Three-spin clusters in a Heisenberg magnet on an infinite decorated chain of three sites per cell

Site i has spin sᵢ and spin vector Sᵢ (ħ = 1). H is the sum of h over all shifts of the site numbers by multiples of 3. Enclose the ground-state energy per cell, e₀, for
  (a) h = 4S₁·S₂ + S₁·S₃ + S₁·S₄ + S₃·S₆, with all spins 1/2
  (b) h = 3S₁·S₂ − S₁·S₃ − S₁·S₄ − S₃·S₆, with all spins 1/2
  (c) h = 2S₁·S₂ − S₁·S₃ + S₁·S₄ − S₃·S₆, with all spins 1/2

Bounds are rounded outwards (lower ones down, upper ones up). Percentages come from the rounded numbers as printed.

(a) Giving each term its own lowest eigenvalue, e₀ ≥ −21/4. On the doublets of three spins ½, the swaps 2Sᵢ·Sⱼ + ½ act as reflections in mirrors 60° apart. So a cluster with couplings u, v, w has the levels −(u + v + w)/4 ± R/2, with R² = u² + v² + w² − uv − uw − vw, and a quartet at (u + v + w)/4. Translates of a term count as the same term. Split h into these parts:
  2S₁·S₂ + S₁·S₃ has R² = 4 + 1 − 2 = 3, minimum −3/4 − √3/2
  2S₁·S₂ + S₁·S₄ has R² = 3, minimum −3/4 − √3/2
  (1/2)S₃·S₆ + (1/2)S₆·S₉ has R² = 1/4 + 1/4 − 1/4 = 1/4, minimum −1/2
The shared terms add up: 2 + 2 = 4 for S₁·S₂; 1/2 + 1/2 = 1 for S₃·S₆. So e₀ ≥ −2 − √3 ≥ −3.7321.

For an upper bound, take the state, repeated every six sites, with
  the singlets S₁·S₂ = S₃·S₆ = S₄·S₅ = −3/4
A bond between separate factors of the state gives ⟨Sᵢᶻ⟩⟨Sⱼᶻ⟩. Two cells give e₀ ≤ [4·(−3/4) − 3/4 + 4·(−3/4)]/2 = −27/8 = −3.375.

Hence −3.7321 ≤ e₀ ≤ −3.375, a gap of 11% of the trial energy's depth below the spectrum's mean (at 0). A ring of 12 sites gives −3.570 (uncertified).

(b) Term by term, e₀ ≥ −3. Split h into these parts:
  −S₃·S₆ ≥ −1/4
  (3/2)S₁·S₂ − S₁·S₃ has R² = 9/4 + 1 + 3/2 = 19/4, minimum −1/8 − √19/4
  (3/2)S₁·S₂ − S₁·S₄ has R² = 19/4, minimum −1/8 − √19/4
Here 3/2 + 3/2 = 3 for S₁·S₂. So e₀ ≥ −1/2 − √19/2 ≥ −2.6795.

For an upper bound, take the state, repeated every three sites, with
  the singlet S₁·S₂ = −3/4
  S₃ᶻ = 1/2
This gives ⟨h⟩ = 3·(−3/4) − (1/2)·(1/2) = −5/2 = −2.5.

Hence −2.6795 ≤ e₀ ≤ −2.5, a gap of 7.2% of the trial energy's depth below the spectrum's mean (at 0). A ring of 12 sites gives −2.583.

(c) Term by term, e₀ ≥ −11/4. Split h into these parts:
  −S₃·S₆ ≥ −1/4
  (1/2)S₁·S₂ − S₁·S₃ has R² = 1/4 + 1 + 1/2 = 7/4, minimum 1/8 − √7/4
  (3/2)S₁·S₂ + S₁·S₄ has R² = 9/4 + 1 − 3/2 = 7/4, minimum −5/8 − √7/4
Here 1/2 + 3/2 = 2 for S₁·S₂. So e₀ ≥ −3/4 − √7/2 ≥ −2.0729.

For an upper bound, take the state, repeated every three sites, with
  the singlet S₁·S₂ = −3/4
  S₃ᶻ = 1/2
This gives ⟨h⟩ = 2·(−3/4) − (1/2)·(1/2) = −7/4 = −1.75.

Hence −2.0729 ≤ e₀ ≤ −1.75, a gap of 18% of the trial energy's depth below the spectrum's mean (at 0). A ring of 12 sites gives −1.852.